Choosing operators to bound an electron attachment energy: 6 electrons in 6 orbitals of aniline with its H8–N–C2–C3 dihedral at 180°

Aniline (C₆H₇N, SMILES Nc1ccccc1, with its heavy atoms numbered from the left), turned about its N–C2 bond so that the dihedral H8–N–C2–C3 is 180° (from 22°). Bond lengths in Å: N–C2, C3–C4, C6–C7 1.38; C2–C3, C5–C6 1.39; C2–C7 1.40. We keep 6 electrons in 6 localized RHF/6-31G orbitals, and freeze the other 44. Filled in the mean field: 1 = σ(N–C2), 2 = π(C2–C3–C4), 3 = π(C2–C7–C6). Empty: 4 = π*(C5–C6–C7), 5 = π*(C3–C2–C7), 6 = σ*(N–C2).

Let a_p and b_p remove an up and a down electron from orbital p, and E_pq = a_p†a_q + b_p†b_q. Then H = Σ h_pq E_pq + ½ Σ (pq|rs) (E_pq E_rs − δ_qr E_ps) is defined by these rounded integrals, with h_pq = h_qp and (pq|rs) = (qp|rs) = (rs|pq). Any others are set to zero. That can drop small repulsion integrals. With that and the rounding, this H is only a model of the active space. Energies are in millihartree.
h11 = −2769, h22 = −1805, h33 = −1809, h44 = −1163, h55 = −1734, h66 = −1655, h12 = 2, h13 = 2, h14 = −1, h16 = 126, h23 = −200, h24 = 46, h25 = 160, h26 = −3, h34 = −123, h35 = 160, h36 = −2, h56 = −5
(11|11) = 771, (11|22) = 274, (11|33) = 275, (11|44) = 192, (11|55) = 417, (11|66) = 704, (22|22) = 399, (22|33) = 249, (22|44) = 232, (22|55) = 340, (22|66) = 289, (33|33) = 400, (33|44) = 353, (33|55) = 340, (33|66) = 290, (44|44) = 441, (44|55) = 262, (44|66) = 202, (55|55) = 447, (55|66) = 443, (66|66) = 699
(12|12) = 5, (13|13) = 5, (15|15) = 19, (16|16) = 171, (23|23) = 24, (24|24) = 22, (25|25) = 63, (26|26) = 6, (34|34) = 72, (35|35) = 64, (36|36) = 6, (45|45) = 29, (56|56) = 29
(11|16) = 45, (11|23) = 61, (11|24) = −15, (11|25) = −76, (11|34) = 33, (11|35) = −76, (11|36) = 2, (11|45) = 13, (11|56) = 2, (22|16) = −45, (22|23) = 14, (22|24) = −40, (22|25) = 37, (22|34) = 4, (22|35) = −38, (22|45) = −22, (33|16) = −46, (33|23) = 14, (33|24) = 21, (33|25) = −38, (33|34) = 40, (33|35) = 37, (33|45) = 50, (44|16) = −25, (44|23) = −22, (44|24) = 44, (44|25) = −7, (44|34) = −39, (44|35) = 43, (44|45) = 19, (55|16) = −75, (55|23) = 53, (55|24) = −20, (55|25) = −49, (55|34) = 44, (55|35) = −49, (55|45) = 19, (55|56) = 2, (66|16) = 15, (66|23) = 65, (66|24) = −16, (66|25) = −82, (66|34) = 34, (66|35) = −82, (66|45) = 14, (66|56) = 3
(12|13) = 5, (12|15) = −9, (12|26) = −5, (12|36) = −5, (12|56) = 11, (13|15) = −9, (13|26) = −5, (13|36) = −5, (13|56) = 11, (15|26) = 9, (15|36) = 9, (15|56) = −19, (16|23) = −17, (16|24) = 3, (16|25) = 25, (16|34) = −6, (16|35) = 25, (16|45) = −4, (23|24) = −8, (23|25) = −22, (23|34) = 20, (23|35) = −22, (23|45) = 5, (24|25) = −16, (24|34) = −16, (24|35) = 12, (24|45) = 9, (25|34) = −10, (25|35) = 21, (25|45) = −18, (26|36) = 6, (26|56) = −12, (34|35) = 19, (34|45) = 27, (35|45) = 23, (36|56) = −12

Let E₁ be the lowest energy of this finite-basis H for 6 electrons with total spin 0 (sector 1), and E₂ that for 7 electrons with total spin 1/2 (sector 2), in the same orbitals. To bound E₂ − E₁ we need both energies from both sides. ⟨H⟩ is linear in the moments γ_pq = ⟨E_pq⟩ and Γ(pq|rs) = ⟨E_pq E_rs⟩ − δ_qr γ_ps, the spin-free one- and two-electron reduced density matrices (RDMs). As H is real, we can take the state to be real, with γ_pq = γ_qp and Γ(pq|rs) = Γ(rs|pq) = Γ(qp|sr). Minimizing ⟨H⟩ over all values of the moments that meet a chosen set of necessary conditions is a semidefinite program, and gives a lower bound (the variational 2-RDM method, or bootstrap).

Our operators are the excitations E_pq, the triplet excitations M_pq = √6 b_p†a_q, the singlet pairs S_pq = b_q a_p + b_p a_q, the triplet pairs T_pq = √6 a_q a_p, the hole pairs S† and T†, and c_p = √2 a_p and c†. The square roots only clear fractions. Averaging a state over all directions of its spin leaves γ and Γ unchanged, so we always do so, for trial states too. Then γ and Γ determine the averages of our operators' products. Normal ordering gives
⟨E_pq†E_rs⟩ = δ_pr γ_qs + Γ(qp|rs)
⟨M_pq†M_rs⟩ = 3δ_pr γ_qs − Γ(qp|rs) − 2Γ(qs|rp)
⟨S_pq†S_rs⟩ = Γ(pr|qs) + Γ(ps|qr)
⟨T_pq†T_rs⟩ = Γ(pr|qs) − Γ(ps|qr)
For holes, add 2δ_pq w_rs + 2δ_rs w_pq − δ_ps w_rq − δ_rq w_ps to each Γ(pq|rs), where w = δ − γ.

The N-representability conditions that we impose are:
- Sum rules, two for the number of electrons and one for the total spin: in sector 1, Σ γ_pp = 6, Σ_r Γ(pq|rr) = 5γ_pq and Σ_r Γ(pr|rq) = −γ_pq, and in sector 2, Σ γ_pp = 7, Σ_r Γ(pq|rr) = 6γ_pq and Σ Γ(pq|qp) = −12.
- Box bounds: 0 ≤ γ_pp ≤ 2, 0 ≤ Γ(pp|qq) ≤ 4, and any other γ is within ±1 and Γ within ±2.
- ⟨A†A⟩ ≥ 0 for each single operator A above.
- The square O†O has ⟨O†O⟩ ≥ 0 for every real combination O of the operators in a chosen basis, so that their moment matrix ⟨A†B⟩ is positive semidefinite. It has a block for each type of operator, and the constant 1 counts as type E. Complete blocks give the P (S, T), Q (S†, T†) and G (E, M) conditions.

This H is small enough to diagonalize, so we do that first. To make a trial state for each sector, we take the main kets of its exact lowest state, and optimize and round their amplitudes. Each trial state, which we don't normalize, gives an upper bound. In its kets, pq creates the singlet pair a_p†b_q† + a_q†b_p†, pp creates a_p†b_p†, and a lone p creates a_p†.
ψ₁ = 500|11 22 33⟩ − 39|11 22 44⟩ − 37|22 33 66⟩ − 34|11 33 55⟩ − 28|11 22 55⟩ − 15|11 23 44⟩ + 15|11 33 45⟩ + 13|11 23 55⟩ − 12|11 33 44⟩ − 11|11 22 45⟩ − 9|11 24 35⟩ + 7|11 24 33⟩ − 6|11 25 33⟩ − 5|11 22 34⟩ + 5|11 44 55⟩ + 4|11 25 34⟩ + 4|12 33 56⟩ + 4|13 22 56⟩ − 4|22 33 55⟩ − 3|16 22 35⟩ − 3|16 25 33⟩ + 3|22 44 66⟩ + 3|33 55 66⟩ + 2|22 55 66⟩ + |16 22 34⟩
Its energy is U₁ ≈ −8106.449, and its correlation energy, counted from its first ket, is 34. The orbitals hold 1.99, 1.98, 1.97, 0.02, 0.02 and 0.01 electrons, each rounded separately.

ψ₂ = 200|11 22 33 4⟩ − 182|11 22 33 5⟩ − 27|11 22 44 3⟩ + 23|11 22 55 3⟩ + 19|11 22 44 5⟩ − 18|11 22 55 4⟩ − 15|22 33 66 4⟩ + 13|22 33 66 5⟩ − 12|11 22 35 4⟩ + 10|11 33 44 2⟩ + 7|11 33 55 2⟩ − 7|11 33 55 4⟩ − 6|11 24 33 5⟩ − 6|11 24 55 3⟩ − 6|11 25 44 3⟩ + 5|11 22 34 5⟩ − 5|16 22 33 5⟩ + 4|22 33 56 1⟩ − 3|11 34 55 2⟩ + 3|16 22 33 4⟩ − 2|11 35 44 2⟩ − 2|11 44 55 2⟩ + 2|12 33 55 6⟩ + 2|13 22 56 4⟩ + 2|22 44 66 3⟩ − 2|22 55 66 3⟩ + |12 33 56 4⟩ + |13 22 55 6⟩ − |16 22 35 4⟩ − |16 25 33 4⟩ − |22 44 66 5⟩ + |22 55 66 4⟩
Its energy is U₂ ≈ −7886.604, and its correlation energy, counted from the determinant of its most occupied natural orbitals, is 38. The orbitals hold 1.99, 1.99, 1.96, 0.57, 0.48 and 0.01 electrons. We also solve each sector with complete blocks beforehand, and use those bounds and the exact energies to decide when to stop.

Each sector's gap is its U minus its lower bound, a gain is a rise of that bound, and the window on E₂ − E₁ is the sum of the two gaps. We use one basis for both sectors. We start from 93 operators, and add 12 by a quick search in sector 1 that, after each solve, takes the candidate with the highest estimated gain per operator. That gives this basis:
Complete blocks: c, c†
Block E: all but E12, E15, E21, E24, E26, E32, E45, E51, E53, E56, E62 and E65
Block M: all but M12, M15, M21, M23, M26, M42, M45, M51, M53, M56 and M62
Block S: all but S12, S15, S23, S24, S26, S45 and S56
Block S†: all but S12†, S15†, S24†, S26†, S35†, S45† and S56†
Block T: T13, T14, T16, T25, T34, T36, T46
Block T†: T13†, T14†, T16†, T25†, T26†, T34†, T36†, T46†
The bounds are then −8143.7 and −7942.5.

At each step we look for single operators or groups of up to three that would rule out either sector's minimizer, and shortlist them by cheap estimates that use the trial states. We try each candidate by solving both sectors again, and keep the one that narrows the window most per operator. Those that we show or work through are picked afterwards: the winner, the best for each sector alone, and a sample that favours the better ones. We give each with the lowest eigenvalue that its block would have at each sector's minimizer. It can gain only where that is negative. Choices are made before rounding, and ties or very near ties are broken arbitrarily. Gains, losses and computed bounds follow from the rounded gaps, so a very small gain or loss shows as zero. Moments, matrix entries, weights and other diagnostics are each rounded from unrounded values, so they can disagree in the last digits, or show as zero when small. Numbers are computed in floating point unless they are called proved. Proved bounds are rounded outwards, and their differences come from the printed numbers. By the minimizer we mean the optimal moments, taken near their analytic centre if they aren't unique.

The dual solution is a certificate: it writes ⟨H⟩ as the bound plus nonnegative terms, such as weighted squares. A term's slack is its value in ψ, so the slacks add up to the gap and show where the bound, or ψ, falls short. In a tight certificate, an operator's square can therefore have a large weight only if the operator nearly annihilates ψ. A certificate's split into squares isn't unique, so squares that we quote in different places can come from different splits.

Step 1. The gaps are 37.3 and 55.9. We try 19 candidates, and show 8.
Sector 1. Slack in each block or other part of the certificate, leaving out any that rounds to zero: E 15.0, M 12.2, S 4.5, S† 4.7, T 0.2, T† 0.4, c 0.3.
Sector 1. Terms with most slack, taking at most one from each block: the square of E44 + 0.73 E35 + 0.63 E33 − 2.33 + … with weight 163 has 8; the square of M35 + 0.69 M34 − 0.61 M55 − 0.4 M33 + … with weight 30 has 8.
The minimizer in sector 2 has Γ(24|55) = 0.29 (0.02 in ψ₂; coefficient −40 in ⟨H⟩, counting every term with this moment), γ44 = 0.63, γ55 = 0.53, Γ(24|42) = −0.57, Γ(24|44) = −0.14, Γ(44|44) = 0.04, Γ(44|55) = 0.24 and Γ(55|55) = 0.06. For O = E24 − 0.5 E55 + 0.3 E44,
⟨O†O⟩ = [γ44 + Γ(24|42)] + 0.25[γ55 + Γ(55|55)] + 0.09[γ44 + Γ(44|44)] − Γ(24|55) + 0.6Γ(24|44) − 0.3Γ(44|55) = 0.060 + 0.148 + 0.060 − 0.290 − 0.084 − 0.072 = −0.178, against 0.14 in ψ₂.
add | eigenvalue in sector 1 | in sector 2 | gain in sector 1 | in sector 2
E24 | −0.25 | −0.31 | 5.5 | 9.6
E53 | −0.10 | −0.11 | 9.4 | 7.2
M23 | −0.23 | −0.31 | 5.8 | 7.1
M26 | −0.60 | −0.79 | 2.2 | 2.1
M42 | −0.20 | −0.21 | 5.6 | 3.6
M53 | −0.31 | −0.26 | 9.9 | 7.9
S45† | −0.14 | −0.30 | 4.4 | 6.9
T35 | −0.43 | −0.36 | 1.1 | 0.8
We keep M53, which moves an electron from π(C2–C7–C6) to π*(C3–C2–C7) and flips its spin.

Step 2. The gaps are 27.39 and 48.0. We try 20 candidates, and show 8.
Sector 1. Terms with most slack: the square of E44 + 0.75 E35 + 0.6 E33 − 2.35 + … with weight 158 has 8; the square of M16 − 0.82 M24 + 0.65 M35 + 0.58 M34 + … with weight 25 has 3.4.
Sector 1. The off-diagonal moments that lower the minimizer's energy most, relative to ψ₁, are γ25 = −0.07 (−0.02 in ψ₁; coefficient 320 in ⟨H⟩), Γ(11|35) = 0.09 (0.00 in ψ₁; coefficient −152 in ⟨H⟩) and γ23 = 0.030 (0.000 in ψ₁; coefficient −400 in ⟨H⟩).
The minimizer in sector 2 has Γ(24|55) = 0.27 (0.02 in ψ₂; coefficient −40 in ⟨H⟩), Γ(24|66) = 0.11 (0.00 in ψ₂; coefficient −32 in ⟨H⟩), γ44 = 0.63, γ55 = 0.50, γ66 = 0.02, Γ(24|42) = −0.58, Γ(55|55) = 0.05, Γ(55|66) = 0.01 and Γ(66|66) = 0.02. For O = E24 − 0.7 E66 − 0.4 E55,
⟨O†O⟩ = [γ44 + Γ(24|42)] + 0.49[γ66 + Γ(66|66)] + 0.16[γ55 + Γ(55|55)] − 1.4Γ(24|66) − 0.8Γ(24|55) + 0.56Γ(55|66) = 0.05 + 0.02 + 0.09 − 0.15 − 0.22 + 0.01 = −0.20, against 0.086 in ψ₂.
add | eigenvalue 1 | eigenvalue 2 | gain 1 | gain 2
E24 | −0.29 | −0.28 | 5.21 | 9.0
E45 | −0.070 | −0.19 | 2.02 | 7.0
E53 | −0.068 | −0.10 | 6.26 | 6.4
M12 | −0.30 | −0.16 | 0.17 | 0.1
M45 | −0.17 | −0.35 | 1.29 | 3.3
T26 | −0.24 | −0.12 | 0.26 | 0.1
T35 | −0.31 | −0.32 | 0.88 | 0.7
T12† | −0.42 | −0.39 | 0.71 | 0.9
We keep E24, which moves an electron from π*(C5–C6–C7) to π(C2–C3–C4). Since E24 puts an electron into the nearly full π(C2–C3–C4), it nearly annihilates ψ₂, and its square averages to only 0.0058 there. The new certificate in sector 2 has E24 in the square of E24 + 0.5 E35 − 0.17 E55 + 0.75 + …, with weight 77, and its cross terms with E24 supply −27 of the coefficient −40 of Γ(24|55) in ⟨H⟩.

Step 3. The gaps are 22.18 and 39.0. We try 19 candidates, and show 8.
The minimizer in sector 2 has Γ(16|35) = −0.36 (−0.02 in ψ₂; coefficient 50 in ⟨H⟩), γ33 = 1.91, γ66 = 0.016, Γ(16|61) = −0.001 and Γ(35|53) = −0.38. For O = E16 + 0.2 E53,
⟨O†O⟩ = [γ66 + Γ(16|61)] + 0.04[γ33 + Γ(35|53)] + 0.4Γ(16|35) = 0.015 + 0.061 − 0.144 = −0.068, against 0.065 in ψ₂.
add | eigenvalue 1 | eigenvalue 2 | gain 1 | gain 2
E45 | −0.034 | −0.19 | 0.91 | 6.5
E53 | −0.064 | −0.13 | 5.99 | 8.7
M15 | −0.26 | −0.81 | 0.96 | 3.0
M23 | −0.16 | −0.16 | 3.22 | 2.2
M26 | −0.37 | −0.54 | 1.22 | 0.7
S23 | −0.081 | −0.036 | 1.82 | 0.6
S35† | −0.14 | −0.49 | 1.88 | 4.9
T15 | −0.071 | −0.26 | 0.14 | 0.8
We keep E53, which moves an electron from π(C2–C7–C6) to π*(C3–C2–C7).

Step 4. The gaps are 16.19 and 30.3. We try 18 candidates, and show 7.
The minimizer in sector 2 has Γ(16|23) = 0.26 (0.00 in ψ₂; coefficient −34 in ⟨H⟩), γ22 = 1.96, γ66 = 0.02, Γ(16|61) = 0.00 and Γ(23|32) = −1.89. For O = E16 − 0.9 E32,
⟨O†O⟩ = [γ66 + Γ(16|61)] + 0.81[γ22 + Γ(23|32)] − 1.8Γ(16|23) = 0.02 + 0.06 − 0.47 = −0.39, against 0.050 in ψ₂.
add | eigenvalue 1 | eigenvalue 2 | gain 1 | gain 2
E32 | −0.22 | −0.24 | 3.86 | 4.7
E45 | −0.036 | −0.13 | 0.78 | 6.0
E56 | −0.12 | −0.35 | 0.50 | 1.2
M15 | −0.26 | −0.70 | 0.96 | 2.3
T12† | −0.31 | −0.35 | 2.30 | 2.9
T23† | −0.032 | −0.065 | 0.04 | 0.6
T35† | −0.16 | −0.47 | 0.38 | 1.3
We keep E32, which moves an electron from π(C2–C3–C4) to π(C2–C7–C6). Since E32 puts an electron into the nearly full π(C2–C7–C6), it nearly annihilates ψ₂, and its square averages to only 0.043 there. The new certificate in sector 2 has E32 in the square of E24 − 0.79 E11 − 0.44 E32 + 0.4 E16 + 1.59 + …, with weight 62, and its cross terms with E32 supply −22 of the coefficient −34 of Γ(16|23) in ⟨H⟩.

Step 5. The gaps are 12.33 and 25.63. We try 16 candidates, and show 7.
The minimizer in sector 2 has Γ(16|54) = 0.14 (−0.01 in ψ₂; coefficient −8 in ⟨H⟩). For A = E16, B = E45 and C = E44,
⟨A†A⟩ = γ66 + Γ(16|61) = 0.02
⟨A†B⟩ = Γ(16|54) = 0.14, ⟨B†B⟩ = γ55 + Γ(45|54) = 0.40
⟨A†C⟩ = Γ(16|44) = 0.03, ⟨B†C⟩ = γ45 + Γ(44|45) = −0.46, ⟨C†C⟩ = γ44 + Γ(44|44) = 0.63
So O = A − 0.7B − 0.5C has ⟨O†O⟩ = −0.17, against 0.058 in ψ₂.
add | eigenvalue 1 | eigenvalue 2 | gain 1 | gain 2
E45 | −0.091 | −0.18 | 0.87 | 6.18
E65 | −0.22 | −0.37 | 0.80 | 1.60
M23 | −0.13 | −0.12 | 2.00 | 1.48
S35† | −0.094 | −0.40 | 0.74 | 3.36
T15 | −0.25 | −0.32 | 0.35 | 0.80
T15† | −0.061 | −0.28 | 0.18 | 0.90
T35† | −0.15 | −0.43 | 0.58 | 1.89
We keep E45, which moves an electron from π*(C3–C2–C7) to π*(C5–C6–C7). The operator E45 + 0.9 E44 takes an electron from the combination of orbitals φ5 + 0.9φ4 (where φ_p is orbital p), which holds only 0.05 electrons. So its square averages to only 0.10 in ψ₂, against 0.46 for E45 alone. The new certificate in sector 2 has E45 in the square of E33 + 0.99 E44 + 0.82 E45 − 0.77 E11 + …, with weight 32, and its cross terms with E45 supply 53 of the coefficient 100 of Γ(33|45) in ⟨H⟩.

Step 6. The gaps are 11.46 and 19.45. We try 19 candidates, and show 7.
Sector 1. Slack by part: E 4.3, M 3.2, S 2.0, S† 1.7, T† 0.3.
Sector 1. Terms with most slack: the square of E44 + 0.7 E33 − 0.47 E34 − 2.25 + … with weight 227 has 1.6; the square of S35 − 0.58 S55 + 0.43 S25 + 0.41 S34 + … with weight 78 has 1.5; the square of M16 + 0.36 M44 + 0.3 M34 + 0.25 M33 + … with weight 106 has 1.4.
Sector 2. Slack by part: single operators 0.5, E 6.2, M 6.2, S 3.1, S† 2.5, T† 1.0.
Sector 2. Off the diagonal, the energy is lowered most by Γ(22|45) = −0.85 (−0.95 in ψ₂; coefficient −44 in ⟨H⟩), Γ(13|15) = 0.24 (0.00 in ψ₂; coefficient −18 in ⟨H⟩), Γ(25|25) = −0.10 (−0.04 in ψ₂; coefficient 63 in ⟨H⟩) and Γ(34|34) = −0.14 (−0.09 in ψ₂; coefficient 72 in ⟨H⟩).
The minimizer in sector 2 has Γ(44|56) = 0.33 (0.00 in ψ₂; coefficient 0 in ⟨H⟩), Γ(44|55) = 0.08, Γ(44|66) = 0.01, Γ(45|54) = −0.07, Γ(45|64) = −0.01 and Γ(46|64) = −0.01. For O = S45 − S46,
⟨O†O⟩ = [Γ(44|55) + Γ(45|54)] + [Γ(44|66) + Γ(46|64)] − 2[Γ(44|56) + Γ(45|64)] = 0.01 + 0.00 − 0.64 = −0.63, against 0.016 in ψ₂.
add | eigenvalue 1 | eigenvalue 2 | gain 1 | gain 2
E15 | −0.11 | −0.29 | 0.69 | 2.90
M15 | −0.18 | −0.74 | 0.66 | 2.74
M23 | −0.13 | −0.15 | 1.91 | 1.32
M42 | −0.051 | −0.041 | 1.23 | 0.78
S26 | −0.16 | −0.19 | 0.01 | 0.02
S45 | −0.042 | −0.33 | 0.24 | 0.91
S35† | −0.11 | −0.48 | 0.76 | 4.63
We keep S35†, which puts a singlet pair into π(C2–C7–C6) and π*(C3–C2–C7). The new certificate in sector 2 has S35† in the square of S35† + 0.66 S34† + 0.28 S25† − 0.04 S11† + …, with weight 107, and its cross terms with S35† supply −16 of the coefficient −18 of Γ(13|15) in ⟨H⟩.

Step 7. The gaps are 10.70 and 14.82. We try 19 candidates, and show 7.
The minimizer in sector 1 has Γ(23|23) = 0.020 (0.009 in ψ₁; coefficient 24 in ⟨H⟩) and Γ(22|22) = 1.958 (1.973 in ψ₁). For A = S22†, B = S33† and C = S45†,
⟨A†A⟩ = 4 − 4γ22 + 2Γ(22|22) = 0.040
⟨A†B⟩ = 2Γ(23|23) = 0.040, ⟨B†B⟩ = 4 − 4γ33 + 2Γ(33|33) = 0.067
⟨A†C⟩ = 2Γ(24|25) = 0.20, ⟨B†C⟩ = 2Γ(34|35) = −0.11, ⟨C†C⟩ = 2 − γ44 − γ55 + Γ(44|55) + Γ(45|54) = 1.95
So O = A − 0.7B − 0.1C has ⟨O†O⟩ = −0.019, against 0.0076 in ψ₁.
add | eigenvalue 1 | eigenvalue 2 | gain 1 | gain 2
E65 | −0.11 | −0.21 | 0.61 | 1.15
M15 | −0.10 | −0.28 | 0.30 | 0.70
M23 | −0.16 | −0.22 | 1.71 | 1.20
S23 | −0.043 | −0.029 | 1.00 | 0.60
S45 | −0.029 | −0.25 | 0.24 | 0.70
S45† | −0.027 | −0.22 | 0.91 | 3.54
T45 | −0.0040 | −0.21 | 0.00 | 0.40
We keep S45†, which puts a singlet pair into π*(C5–C6–C7) and π*(C3–C2–C7). The new certificate in sector 2 has S45† in the square of S34† − 0.67 S22† − 0.64 S25† + 0.28 S45† + …, with weight 56, and its cross terms with S45† supply 31 of the coefficient 54 of Γ(34|45) in ⟨H⟩.

Step 8. The gaps are 9.79 and 11.28. We try 16 candidates, and show 8.
Sector 2. Slack by part: single operators 0.6, E 3.1, M 4.4, S 0.8, S† 2.0, T† 0.4.
Sector 2. Terms with most slack: the square of M16 − 0.49 M66 − 0.46 M11 + 0.2 M35 + … with weight 116 has 1.5; the square of E16 − 0.83 E66 − 0.8 E11 + 1.59 + … with weight 117 has 1.3.
The minimizer in sector 2 has Γ(55|56) = −0.11 (0.00 in ψ₂; coefficient 4 in ⟨H⟩). For A = M56, B = M55 and C = M54,
⟨A†A⟩ = 3γ66 − 2Γ(55|66) − Γ(56|65) = 0.04
⟨A†B⟩ = 3γ56 − 3Γ(55|56) = 0.33, ⟨B†B⟩ = 3γ55 − 3Γ(55|55) = 1.38
⟨A†C⟩ = 3γ46 − Γ(45|56) − 2Γ(46|55) = 0.00, ⟨B†C⟩ = 3γ45 − 3Γ(45|55) = −1.40, ⟨C†C⟩ = 3γ44 − 2Γ(44|55) − Γ(45|54) = 1.61
So O = A − 0.7B − 0.5C has ⟨O†O⟩ = −0.32, against 0.10 in ψ₂.
add | eigenvalue 1 | eigenvalue 2 | gain 1 | gain 2
E56 | −0.13 | −0.26 | 0.38 | 1.63
M23 | −0.11 | −0.10 | 1.30 | 1.11
M26 | −0.29 | −0.45 | 0.15 | 0.13
M45 | −0.037 | −0.30 | 0.82 | 0.79
M56 | −0.17 | −0.34 | 0.26 | 0.84
T15 | −0.0081 | −0.066 | 0.03 | 0.19
T15† | −0.024 | −0.14 | 0.11 | 0.17
T35† | −0.15 | −0.29 | 0.62 | 1.16
We keep M23, which moves an electron from π(C2–C7–C6) to π(C2–C3–C4) and flips its spin.

Step 9. The gaps are 8.49 and 10.17. We try 14 candidates, and show 8.
The minimizer in sector 2 has Γ(13|65) = −0.17 (0.00 in ψ₂; coefficient 22 in ⟨H⟩), γ33 = 1.96, γ66 = 0.02, Γ(13|31) = −1.94 and Γ(56|65) = −0.02. For O = E13 + E56,
⟨O†O⟩ = [γ33 + Γ(13|31)] + [γ66 + Γ(56|65)] + 2Γ(13|65) = 0.02 + 0.00 − 0.34 = −0.32, against 0.025 in ψ₂.
add | eigenvalue 1 | eigenvalue 2 | gain 1 | gain 2
E15 | −0.12 | −0.18 | 0.36 | 0.90
E56 | −0.12 | −0.26 | 0.41 | 1.46
M26 | −0.19 | −0.24 | 0.07 | 0.01
M42 | −0.031 | −0.011 | 0.99 | 0.34
M45 | −0.038 | −0.25 | 0.66 | 0.77
S23 | −0.024 | −0.012 | 0.63 | 0.31
T15 | −0.025 | −0.067 | 0.08 | 0.20
T35† | −0.16 | −0.33 | 0.50 | 1.09
We keep E56, which moves an electron from σ*(N–C2) to π*(C3–C2–C7). The new certificate in sector 2 has E56 in the square of E56 + 0.39 E31 + 0.17 E36 − 0.18 + …, with weight 38.

Step 10. The gaps are 8.08 and 8.71. We try 20 candidates, and show 7.
Sector 1. Terms with most slack: the square of M16 + 0.46 M44 + 0.39 M55 + 0.38 M22 + … with weight 98 has 1.2; the square of E44 + 0.72 E33 + 0.63 E22 − 2.78 + … with weight 256 has 1.0.
Sector 2. Off the diagonal, the energy is lowered most by Γ(34|34) = −0.13 (−0.09 in ψ₂; coefficient 72 in ⟨H⟩), Γ(11|35) = −0.029 (−0.043 in ψ₂; coefficient −152 in ⟨H⟩) and Γ(16|25) = −0.051 (−0.020 in ψ₂; coefficient 50 in ⟨H⟩).
The minimizer in sector 1 has Γ(15|63) = 0.008 (0.000 in ψ₁; coefficient 18 in ⟨H⟩) and Γ(13|65) = −0.008 (0.000 in ψ₁; coefficient 22 in ⟨H⟩). For A = T34, B = T16 and C = T35,
⟨A†A⟩ = Γ(33|44) − Γ(34|43) = 0.005
⟨A†B⟩ = Γ(13|64) − Γ(14|63) = 0.000, ⟨B†B⟩ = Γ(11|66) − Γ(16|61) = 0.001
⟨A†C⟩ = Γ(33|45) − Γ(34|53) = −0.022, ⟨B†C⟩ = Γ(13|65) − Γ(15|63) = −0.015, ⟨C†C⟩ = Γ(33|55) − Γ(35|53) = 0.040
So O = A + 0.9B + 0.7C has ⟨O†O⟩ = −0.024, against 0.018 in ψ₁.
add | eigenvalue 1 | eigenvalue 2 | gain 1 | gain 2
M42 | −0.029 | −0.0086 | 1.03 | 0.33
M45 | −0.063 | −0.017 | 0.71 | 0.36
M56 | −0.053 | −0.10 | 0.02 | 0.02
S45 | −0.0048 | −0.0048 | 0.16 | 0.01
T35 | −0.014 | 0.0019 | 0.25 | 0.00
T35† | −0.012 | −0.021 | 0.19 | 0.61
T56† | −0.0012 | −0.0019 | 0.00 | 0.02
We keep M42, which moves an electron from π(C2–C3–C4) to π*(C5–C6–C7) and flips its spin.

Step 11. The gaps are 7.05 and 8.38. We try 17 candidates, and show 8.
Sector 2. Terms with most slack: the square of E16 − 0.91 E66 − 0.9 E11 + 1.49 + … with weight 89 has 1.1; the square of M16 − 0.44 M11 − 0.43 M66 + 0.08 M55 + … with weight 145 has 1.1; the square of S25† − 0.9 S23† − 0.42 S33† − 0.38 S11† + … with weight 58 has 0.7.
The minimizer in sector 1 has Γ(14|56) = −0.025 (0.000 in ψ₁; coefficient 0 in ⟨H⟩) and Γ(44|55) = 0.026 (0.005 in ψ₁). For A = M45, B = M16 and C = M54,
⟨A†A⟩ = 3γ55 − 2Γ(44|55) − Γ(45|54) = 0.057
⟨A†B⟩ = −2Γ(14|56) − Γ(16|54) = 0.049, ⟨B†B⟩ = 3γ66 − 2Γ(11|66) − Γ(16|61) = 0.043
⟨A†C⟩ = −3Γ(45|45) = −0.049, ⟨B†C⟩ = −2Γ(15|46) − Γ(16|45) = 0.003, ⟨C†C⟩ = 3γ44 − 2Γ(44|55) − Γ(45|54) = 0.045
So O = A − 0.8B + 0.8C has ⟨O†O⟩ = −0.047, against 0.077 in ψ₁.
add | eigenvalue 1 | eigenvalue 2 | gain 1 | gain 2
E26 | −0.041 | −0.063 | 0.08 | 0.15
M45 | −0.048 | −0.018 | 0.48 | 0.36
S23 | −0.019 | −0.0091 | 0.47 | 0.22
S45 | −0.0039 | −0.0070 | 0.12 | 0.01
T12 | −0.0038 | 0.0019 | 0.02 | 0.00
T26 | −0.0034 | −0.0034 | 0.01 | 0.00
T24† | −0.010 | −0.018 | 0.13 | 0.37
T35† | −0.011 | −0.021 | 0.14 | 0.57
We keep M45, which moves an electron from π*(C3–C2–C7) to π*(C5–C6–C7) and flips its spin. The new certificate in sector 1 has M45 in the square of M54 + 0.85 M45 − 0.81 M34 − 0.61 M35 + …, with weight 12, and its cross terms with M45 supply 48 of the coefficient 54 of Γ(34|54) in ⟨H⟩.

Step 12. The gaps are 6.57 and 8.02. We try 21 candidates, and show 11.
The minimizer in sector 2 has Γ(56|65) = −0.010 (−0.002 in ψ₂; coefficient 29 in ⟨H⟩) and Γ(13|56) = −0.016 (−0.008 in ψ₂; coefficient 22 in ⟨H⟩). For A = E56, B = E31 and C = E51,
⟨A†A⟩ = γ66 + Γ(56|65) = 0.0074
⟨A†B⟩ = Γ(13|56) = −0.0157, ⟨B†B⟩ = γ11 + Γ(13|31) = 0.036
⟨A†C⟩ = γ16 + Γ(15|56) = 0.080, ⟨B†C⟩ = Γ(13|51) = 0.02, ⟨C†C⟩ = γ11 + Γ(15|51) = 1.51
So O = A + 0.4B − 0.06C has ⟨O†O⟩ = −0.0045, against 0.011 in ψ₂.
add | eigenvalue 1 | eigenvalue 2 | gain 1 | gain 2
E26 | −0.049 | −0.065 | 0.10 | 0.19
E51 | −0.0027 | −0.0069 | 0.01 | 0.25
M26 | −0.18 | −0.21 | 0.04 | 0.08
S23 | −0.020 | −0.0089 | 0.33 | 0.22
S26 | −0.087 | −0.12 | 0.01 | 0.00
S56† | −0.010 | −0.0090 | 0.12 | 0.12
T12 | −0.0043 | 0.0017 | 0.03 | 0.00
T35 | −0.0089 | 0.0017 | 0.09 | 0.00
T24† | −0.0054 | −0.018 | 0.04 | 0.45
T35† | −0.0084 | −0.021 | 0.05 | 0.62
T45† | −0.000012 | −0.0020 | 0.01 | 0.05
We keep T35†, which puts a triplet pair into π(C2–C7–C6) and π*(C3–C2–C7). The new certificate in sector 2 has T35† in the square of T25† + 0.54 T35† + 0.4 T34† + 0.2 T16† + …, with weight 37, and its cross terms with T35† supply 16 of the coefficient 100 of Γ(33|45) in ⟨H⟩.

Step 13. The gaps are 6.52 and 7.40. We try 19 candidates, and show 5.
Sector 1. Slack by part: E 1.7, M 2.7, S 0.5, S† 1.4, T† 0.2.
Sector 1. Off the diagonal, the energy is lowered most by γ25 = −0.029 (−0.022 in ψ₁; coefficient 320 in ⟨H⟩), Γ(25|25) = −0.17 (−0.13 in ψ₁; coefficient 63 in ⟨H⟩), Γ(34|34) = −0.184 (−0.154 in ψ₁; coefficient 72 in ⟨H⟩) and Γ(35|35) = −0.132 (−0.110 in ψ₁; coefficient 64 in ⟨H⟩).
Sector 2. Slack by part: single operators 0.1, E 2.4, M 2.5, S 0.4, S† 1.6, T† 0.4.
The minimizer in sector 1 has γ55 = 0.032 (0.024 in ψ₁). For A = T25†, B = T24† and C = T35†,
⟨A†A⟩ = 6 − 3γ22 − 3γ55 + Γ(22|55) − Γ(25|52) = 0.0138
⟨A†B⟩ = −3γ45 + Γ(22|45) − Γ(24|52) = 0.0211, ⟨B†B⟩ = 6 − 3γ22 − 3γ44 + Γ(22|44) − Γ(24|42) = 0.046
⟨A†C⟩ = −3γ23 + Γ(23|55) − Γ(25|53) = −0.0177, ⟨B†C⟩ = Γ(23|45) − Γ(25|43) = 0.004, ⟨C†C⟩ = 6 − 3γ33 − 3γ55 + Γ(33|55) − Γ(35|53) = 0.045
So O = A − 0.5B + 0.4C has ⟨O†O⟩ = −0.0044, against 0.011 in ψ₁.
add | eigenvalue 1 | eigenvalue 2 | gain 1 | gain 2
E51 | −0.0020 | −0.0074 | 0.01 | 0.26
E65 | −0.033 | −0.034 | 0.04 | 0.17
S23 | −0.021 | −0.012 | 0.33 | 0.25
T26 | −0.0014 | −0.0042 | 0.00 | 0.00
T24† | −0.012 | −0.019 | 0.46 | 0.32
We keep T24†, which puts a triplet pair into π(C2–C3–C4) and π*(C5–C6–C7). The new certificate in sector 1 has T24† in the square of T25† + 0.64 T34† − 0.6 T24† + 0.59 T35† + …, with weight 31, and its cross terms with T24† supply −37 of the coefficient −44 of Γ(22|45) in ⟨H⟩.

Step 14. The gaps are 6.06 and 7.08. We try 23 candidates, and show 11.
The minimizer in sector 1 has Γ(26|36) = −0.10 (0.00 in ψ₁; coefficient 12 in ⟨H⟩). For A = S66, B = S44, C = S11 and D = S23,
⟨A†A⟩ = 2Γ(66|66) = 0.028
⟨A†B⟩ = 2Γ(46|46) = 0.003, ⟨B†B⟩ = 2Γ(44|44) = 0.039
⟨A†C⟩ = 2Γ(16|16) = −0.297, ⟨B†C⟩ = 2Γ(14|14) = 0.04, ⟨C†C⟩ = 2Γ(11|11) = 3.97
⟨A†D⟩ = 2Γ(26|36) = −0.197, ⟨B†D⟩ = 2Γ(24|34) = 0.13, ⟨C†D⟩ = 2Γ(12|13) = 0.02, ⟨D†D⟩ = Γ(22|33) + Γ(23|32) = 1.96
So O = A − 0.4B + 0.1C + 0.1D has ⟨O†O⟩ = −0.021, against 0.019 in ψ₁.
add | eigenvalue 1 | eigenvalue 2 | gain 1 | gain 2
E21 | −0.013 | −0.012 | 0.39 | 0.52
M12 | −0.067 | −0.028 | 0.00 | 0.00
S23 | −0.031 | −0.012 | 0.47 | 0.25
S26 | −0.091 | −0.083 | 0.01 | 0.00
S56 | −0.032 | −0.015 | 0.13 | 0.10
S12†, S56† | −0.027 | −0.012 | 0.24 | 0.18
T24, T56 | −0.087 | −0.0056 | 0.02 | 0.00
T26 | −0.0025 | 0.0008 | 0.00 | 0.00
T35 | −0.0043 | 0.0018 | 0.01 | 0.00
T12† | −0.092 | −0.088 | 0.02 | 0.00
T56† | −0.0013 | −0.00087 | 0.02 | 0.02
We keep E21, which moves an electron from σ(N–C2) to π(C2–C3–C4).

Step 15. The gaps are 5.67 and 6.56. We try 21 candidates, and show 7.
The minimizer in sector 2 has Γ(12|64) = −0.017 (0.000 in ψ₂; coefficient 0 in ⟨H⟩) and Γ(14|62) = −0.017 (0.000 in ψ₂; coefficient 0 in ⟨H⟩). For A = S16† and B = S24†,
⟨A†A⟩ = 2 − γ11 − γ66 + Γ(11|66) + Γ(16|61) = 0.003
⟨A†B⟩ = Γ(12|64) + Γ(14|62) = −0.034, ⟨B†B⟩ = 2 − γ22 − γ44 + Γ(22|44) + Γ(24|42) = 0.004
So O = A + B has ⟨O†O⟩ = −0.061, against 0.0082 in ψ₂.
add | eigenvalue 1 | eigenvalue 2 | gain 1 | gain 2
M56 | −0.19 | −0.053 | 0.02 | 0.01
S23 | −0.031 | −0.010 | 0.49 | 0.22
S45 | −0.0048 | −0.015 | 0.04 | 0.01
S56 | −0.11 | −0.037 | 0.16 | 0.17
S24† | −0.022 | −0.035 | 0.50 | 0.49
T24, T56 | −0.16 | −0.053 | 0.02 | 0.01
T45† | −0.000049 | −0.0017 | 0.00 | 0.05
We keep S24†, which puts a singlet pair into π(C2–C3–C4) and π*(C5–C6–C7).

Step 16. The gaps are 5.17 and 6.07. We try 20 candidates, and show 6.
Sector 1. Terms with most slack: the square of E56 + 0.55 E21 + 0.44 E31 − 0.25 + … with weight 53 has 0.6; the square of S23† + 0.6 S22† + 0.59 S11† − 0.39 S25† + … with weight 47 has 0.6.
The minimizer in sector 1 has Γ(26|36) = −0.079 (0.00 in ψ₁; coefficient 12 in ⟨H⟩), Γ(11|11) = 1.99, Γ(12|13) = 0.01, Γ(16|16) = −0.151, Γ(22|33) = 3.90, Γ(23|32) = −1.95 and Γ(66|66) = 0.0130. For O = S66 + 0.1 S23 + 0.08 S11,
⟨O†O⟩ = 2Γ(66|66) + 0.01[Γ(22|33) + Γ(23|32)] + 0.0128Γ(11|11) + 0.4Γ(26|36) + 0.32Γ(16|16) + 0.032Γ(12|13) = 0.0260 + 0.0195 + 0.0255 − 0.0316 − 0.0483 + 0.0003 = −0.0086, against 0.020 in ψ₁.
add | eigenvalue 1 | eigenvalue 2 | gain 1 | gain 2
M15 | −0.19 | −0.048 | 0.08 | 0.02
M21 | −0.24 | −0.015 | 0.02 | 0.01
M26 | −0.23 | −0.14 | 0.20 | 0.30
S23 | −0.024 | −0.0073 | 0.42 | 0.18
S56 | −0.15 | −0.036 | 0.13 | 0.18
S15† | −0.11 | −0.063 | 0.01 | 0.03
We keep S23, which takes a singlet pair from π(C2–C3–C4) and π(C2–C7–C6). The new certificate in sector 1 has S23 in the square of S44 − 0.87 S66 + 0.46 S25 − 0.12 S23 + …, with weight 21, and its cross terms with S23 supply 8.4 of the coefficient 12 of Γ(26|36) in ⟨H⟩.

With 16 operators added, the gaps are 4.75 and 5.89. We stop here to keep the program small. Complete blocks would leave 3.23 and 4.47.

The sum-of-squares certificate for the conditions that we chose, rounded to rational numbers and verified in exact arithmetic, proves E₁ ≥ −8111.21. These are some of its main squares:
weight | operator | slack
508 | E16 + 0.08 E61 + 0.07 E44 − 0.15 + … | 0.21
396 | E44 + 0.94 E33 + 0.78 E22 − 3.41 + … | 0.27
115 | M16 + 0.44 M55 + 0.37 M22 + 0.36 M33 + … | 0.48
25 | M34 + 0.68 M35 − 0.51 M24 + 0.46 M25 + … | 0.19
To see why E16 and E61 go together, note that E16|22 33 66⟩ = E61|11 22 33⟩. These kets have amplitudes −37 and 500 in ψ₁, so they cancel in E16 + 0.074 E61. Its square averages to 0.0017 in ψ₁, against 0.012 for E16 alone.

The sum-of-squares certificate for the conditions that we chose, rounded to rational numbers and verified in exact arithmetic, proves E₂ ≥ −7892.50. These are some of its main squares:
weight | operator | slack
450 | E16 − 0.1 E11 + 0.09 E25 + 0.15 + … | 0.5
208 | E66 + 0.99 E11 − 0.33 E44 − 1.61 + … | 0.3
142 | M16 − 0.31 M66 − 0.2 M11 + 0.12 M25 + … | 0.7
54 | M35 + 0.85 M34 − 0.16 M54 + 0.14 M66 + … | 0.5
The sum E11 + E66 counts the electrons in σ(N–C2) and σ*(N–C2) together, and that number fluctuates much less than its parts: its variance is 0 in ψ₂, against 0.023 for E66 alone.

With the trial states, we have proved −8111.21 ≤ E₁ ≤ −8106.44 and −7892.50 ≤ E₂ ≤ −7886.60, and so 213.94 ≤ E₂ − E₁ ≤ 224.61. In particular, sector 1 is the lower. This holds for this rounded H, and is not a bound for the real molecule. Our earlier diagonalization gave E₂ − E₁ ≈ 219.54.